Landau levels with both Rashba and Dresselhaus coupling

An electron in the continuum plane has H = ½π² + 0.2(σ_xπ_y − σ_yπ_x) + 0.8(σ_xπ_x − σ_yπ_y) + 0.25σ_z, with π = p + 0.25(−y, x) for a field B = 0.5, Pauli matrices σ and ħ = m = e = 1. With n the Landau index, the parity (−1)ⁿσ_z is conserved. Enclose E, the lowest Landau level of parity +1.

Bounds, including intermediate ones, are rounded outwards (lower ones down, upper ones up). Relative gaps come from the printed numbers.

The state (n, σ_z) has energy ½(n + ½) + 0.25σ_z. The Rashba term joins (n, ↑) to (n + 1, ↓), with the squared element 2·0.5·0.2²(n + 1) = 0.04(n + 1). The Dresselhaus term joins (n, ↓) to (n + 1, ↑), with 0.64(n + 1). The sector is a chain with energies aᵢ and bonds bᵢ from i to i + 1:
i | n, spin | aᵢ | bᵢ²
0 | 0, ↑ | 0.5 | 0.04
1 | 1, ↓ | 0.5 | 1.28
2 | 2, ↑ | 1.5 | 0.12
3 | 3, ↓ | 1.5 | 2.56
4 | 4, ↑ | 2.5 | 0.2
5 | 5, ↓ | 2.5 | 3.84
6 | 6, ↑ | 3.5 | 0.28
7 | 7, ↓ | 3.5 | 5.12
8 | 8, ↑ | 4.5 | 0.36
9 | 9, ↓ | 4.5 | 6.4

Completing the square on the lowering operator leaves 0.25 + 0.25 − 0.08 = 0.42 for ↑ and 0.25 − 0.25 − 1.28 = −1.28 for ↓, so H ≥ −1.28.

Cutting the chain gives upper bounds. For lower bounds, Cauchy–Schwarz trades each bond b of the tail for shifts −w and −b²/w of its two sites. If the tail then stays above ε, there are at most as many levels below ε as negative pivots dᵢ = aᵢ − ε − bᵢ²/dᵢ₊₁.

Keep 4 sites, with w alternating between 1.3 and 0.13 from b₃ on. Site 4 becomes 2.5 − 0.13 − 2.56/1.3 ≥ 0.400, and site 5 becomes 2.5 − 1.3 − 0.2/0.13 ≥ −0.339. Every two sites these rise by 0.015 and 0.38. At ε = −0.340:
  d₃ = 1.84 − 1.3 ≈ 0.540
  d₂ = 1.84 − 0.12/0.540 ≈ 1.6178
  d₁ = 0.84 − 1.28/1.6178 ≈ 0.0488
  d₀ = 0.84 − 0.04/0.0488 ≈ 0.020
With no negative pivots, E ≥ −0.340. The plain cut at ε = −0.292 has
  d₃ = 1.792
  d₂ = 1.792 − 0.12/1.792 ≈ 1.725036
  d₁ = 0.792 − 1.28/1.725036 ≈ 0.049986
  d₀ = 0.792 − 0.04/0.049986 ≈ −0.0082
With one negative pivot, E ≤ −0.292.

Keep 8 sites, with w alternating between 1.3 and 0.11 from b₇ on. Site 8 becomes 4.5 − 0.11 − 5.12/1.3 ≥ 0.451538, and site 9 becomes 4.5 − 1.3 − 0.36/0.11 ≥ −0.072728. Every two sites these rise by 0.015 and 0.27. At ε = −0.313442:
  d₇ = 3.813442 − 1.3 ≈ 2.51
  d₆ = 3.813442 − 0.28/2.51 ≈ 3.702
  d₅ = 2.813442 − 3.84/3.702 ≈ 1.7762
  d₄ = 2.813442 − 0.2/1.7762 ≈ 2.70084
  d₃ = 1.813442 − 2.56/2.70084 ≈ 0.86559
  d₂ = 1.813442 − 0.12/0.86559 ≈ 1.674808
  d₁ = 0.813442 − 1.28/1.674808 ≈ 0.0491753
  d₀ = 0.813442 − 0.04/0.0491753 ≈ 0.000026
With no negative pivots, E ≥ −0.313442. The plain cut at ε = −0.313430 has
  d₇ = 3.81343
  d₆ = 3.81343 − 0.28/3.81343 ≈ 3.740005
  d₅ = 2.81343 − 3.84/3.740005 ≈ 1.786693
  d₄ = 2.81343 − 0.2/1.786693 ≈ 2.7014914
  d₃ = 1.81343 − 2.56/2.7014914 ≈ 0.8658053
  d₂ = 1.81343 − 0.12/0.8658053 ≈ 1.67483071
  d₁ = 0.81343 − 1.28/1.67483071 ≈ 0.04917365
  d₀ = 0.81343 − 0.04/0.04917365 ≈ −0.000014
With one negative pivot, E ≤ −0.313430.

In exact arithmetic, with gaps relative to the cyclotron energy 0.5:
sites | first w | lower | upper | relative gap | seconds
1 | 1.4 | −1.0 | 0.6 | 3.2 | 0.01
2 | 1.3 | −0.9 | 0.4 | 2.6 | 0.03
3 | 0.23 | −0.342 | −0.273 | 0.14 | 0.03
4 | 1.3 | −0.340 | −0.292 | 0.096 | 0.03
5 | 0.14 | −0.3139 | −0.3117 | 0.0044 | 0.03
6 | 1.3 | −0.31376 | −0.31280 | 0.0019 | 0.03
8 | 1.3 | −0.313442 | −0.313430 | 2.4e-5 | 0.03
10 | 1.3 | −0.313438591 | −0.313438523 | 1.4e-7 | 0.04
12 | 1.3 | −0.31343857846 | −0.31343857818 | 5.6e-10 | 0.04

The eigenstate's weights on sites 0 to 7 are about 0.03737, 0.61820, 0.28210, 0.04518, 0.01585, 0.00100, 2.8e-4 and 1.1e-5 (uncertified). They give ⟨σ_z⟩ ≈ −0.329.

The first three levels of each parity:
parity | level | lower | upper
+1 | 1 | −0.31344 | −0.31343
+1 | 2 | 0.25627 | 0.25628
+1 | 3 | 0.53517 | 0.53518
−1 | 1 | −0.47322 | −0.47321
−1 | 2 | −0.02984 | −0.02983
−1 | 3 | 0.58076 | 0.58077
The ground level has parity −1, and the first gap lies between 0.15977 and 0.15979, against 0.5 without spin–orbit coupling.